Energy bounds for the spin-½ XXZ chain with bonds from the substitution A → AB, B → BBBA

An infinite chain has spins Sₙ of length ½ (ħ = 1). A bond of type A adds SˣₙSˣₙ₊₁ + SʸₙSʸₙ₊₁ + 0.5 SᶻₙSᶻₙ₊₁ to H, and one of type B adds −0.5 (SˣₙSˣₙ₊₁ + SʸₙSʸₙ₊₁) − 0.25 SᶻₙSᶻₙ₊₁. The letters are those of the infinite word that A → AB, B → BBBA generates. Bound the ground-state energy per site, e.

Bounds are rounded outwards (lower ones down, upper ones up). Gaps come from the printed bounds.

The word begins ABBBBABBBABBBABBBAABBBBA. The letter counts transform by [[1, 1], [1, 3]], with leading eigenvalue 2 + √2, so A and B have frequencies (2 − √2)/2 and √2/2. Counting longer words in the substituted ones gives theirs likewise. Share each term equally among the windows of three spins that hold it. H is the sum of the windows' operators, so e is at least the mean of their lowest levels.

bonds | frequency | operator | lowest level
AA | (8 − 5√2)/14 | 0.5 (Sˣ₁Sˣ₂ + Sʸ₁Sʸ₂) + 0.25 Sᶻ₁Sᶻ₂ + 0.5 (Sˣ₂Sˣ₃ + Sʸ₂Sʸ₃) + 0.25 Sᶻ₂Sᶻ₃ | −(1 + √33)/16 ≈ −0.4215
AB | (3 − √2)/7 | 0.5 (Sˣ₁Sˣ₂ + Sʸ₁Sʸ₂) + 0.25 Sᶻ₁Sᶻ₂ − 0.25 (Sˣ₂Sˣ₃ + Sʸ₂Sʸ₃) − 0.125 Sᶻ₂Sᶻ₃ | −0.3312
BA | (3 − √2)/7 | −0.25 (Sˣ₁Sˣ₂ + Sʸ₁Sʸ₂) − 0.125 Sᶻ₁Sᶻ₂ + 0.5 (Sˣ₂Sˣ₃ + Sʸ₂Sʸ₃) + 0.25 Sᶻ₂Sᶻ₃ | −0.3312
BB | (−6 + 9√2)/14 | −0.25 (Sˣ₁Sˣ₂ + Sʸ₁Sʸ₂) − 0.125 Sᶻ₁Sᶻ₂ − 0.25 (Sˣ₂Sˣ₃ + Sʸ₂Sʸ₃) − 0.125 Sᶻ₂Sᶻ₃ | (1 − √33)/32 ≈ −0.1483

So e ≥ −0.2493.

On four spins equal shares give −0.2503. Shares may depend on the word, if they still add up along the chain. These optimized and rounded ones do better:

bonds | frequency | operator | lowest level
AAB | (8 − 5√2)/14 | 0.48 (Sˣ₁Sˣ₂ + Sʸ₁Sʸ₂) + 0.06 Sᶻ₁Sᶻ₂ + 0.52 (Sˣ₂Sˣ₃ + Sʸ₂Sʸ₃) + 0.2 Sᶻ₂Sᶻ₃ − 0.22 (Sˣ₃Sˣ₄ + Sʸ₃Sʸ₄) − 0.13 Sᶻ₃Sᶻ₄ | −0.44789
ABA | (13 − 9√2)/14 | 0.24 Sᶻ₁Sᶻ₂ − 0.06 (Sˣ₂Sˣ₃ + Sʸ₂Sʸ₃) + 0.24 Sᶻ₃Sᶻ₄ | −3√17/100 ≈ −0.12369
ABB | (−1 + √2)/2 | 0.24 Sᶻ₁Sᶻ₂ − 0.22 (Sˣ₂Sˣ₃ + Sʸ₂Sʸ₃) − 0.12 Sᶻ₂Sᶻ₃ − 0.06 (Sˣ₃Sˣ₄ + Sʸ₃Sʸ₄) − 0.01 Sᶻ₃Sᶻ₄ | −0.11708
BAA | (8 − 5√2)/14 | −0.22 (Sˣ₁Sˣ₂ + Sʸ₁Sʸ₂) − 0.12 Sᶻ₁Sᶻ₂ + 0.52 (Sˣ₂Sˣ₃ + Sʸ₂Sʸ₃) + 0.2 Sᶻ₂Sᶻ₃ + 0.48 (Sˣ₃Sˣ₄ + Sʸ₃Sʸ₄) + 0.06 Sᶻ₃Sᶻ₄ | −0.44919
BAB | (−2 + 3√2)/14 | −0.22 (Sˣ₁Sˣ₂ + Sʸ₁Sʸ₂) − 0.12 Sᶻ₁Sᶻ₂ + Sˣ₂Sˣ₃ + Sʸ₂Sʸ₃ + 0.02 Sᶻ₂Sᶻ₃ − 0.22 (Sˣ₃Sˣ₄ + Sʸ₃Sʸ₄) − 0.13 Sᶻ₃Sᶻ₄ | −0.54504
BBA | (−1 + √2)/2 | −0.06 (Sˣ₁Sˣ₂ + Sʸ₁Sʸ₂) − 0.22 (Sˣ₂Sˣ₃ + Sʸ₂Sʸ₃) − 0.12 Sᶻ₂Sᶻ₃ + 0.24 Sᶻ₃Sᶻ₄ | −0.11897
BBB | (1 + 2√2)/14 | −0.06 (Sˣ₁Sˣ₂ + Sʸ₁Sʸ₂) − 0.38 (Sˣ₂Sˣ₃ + Sʸ₂Sʸ₃) − 0.24 Sᶻ₂Sᶻ₃ − 0.06 (Sˣ₃Sˣ₄ + Sʸ₃Sʸ₄) − 0.01 Sᶻ₃Sᶻ₄ | −0.15017

So e ≥ −0.2392.

From above, cut the chain into blocks in symmetrized ground states, so that cut bonds average to zero. For example, open blocks have ground energies −0.625 for A, −0.188 for B, −0.991 for AAB, −1.271 for ABA, −0.845 for ABB, −0.750 for BAB and −0.455 for BBB. Optimized cuts give e ≤ −0.189 for blocks of up to 2 spins, −0.208 for 4, −0.215 for 6, −0.218 for 8, −0.2191 for 10, −0.2204 for 12 and −0.2210 for 14. With up to six, the main blocks are ABBBA (26% of the spins), AABBB (25%) and BBABB (21%). After 5 substitutions A and B become blocks of 232 and 560 spins that tile the chain with the frequencies of A and B. On them, matrix-product states of bond dimension 16 have energies of at most −52.01 and −125.06, so the mean energy over the mean length gives e ≤ −0.2234.

In the optimized lower bounds below, each window may pass to the next any operator on their common spins, which can beat the shares printed above. A gap is the distance to −0.2234, as a fraction of |e| ≈ 0.2234.

spins | words | equal shares | gap | optimized | gap | time
3 | 4 | −0.2493 | 12% | −0.2493 | 12% | 0.09 s
4 | 7 | −0.2503 | 12% | −0.239 | 7.0% | 0.3 s
5 | 10 | −0.239 | 7.0% | −0.2286 | 2.3% | 0.7 s
6 | 13 | −0.239 | 7.0% | −0.2284 | 2.2% | 2 s

Hence −0.2284 ≤ e ≤ −0.2234. The lower bound comes from the optimized windows of six spins in this table, by a separate certificate that is not printed.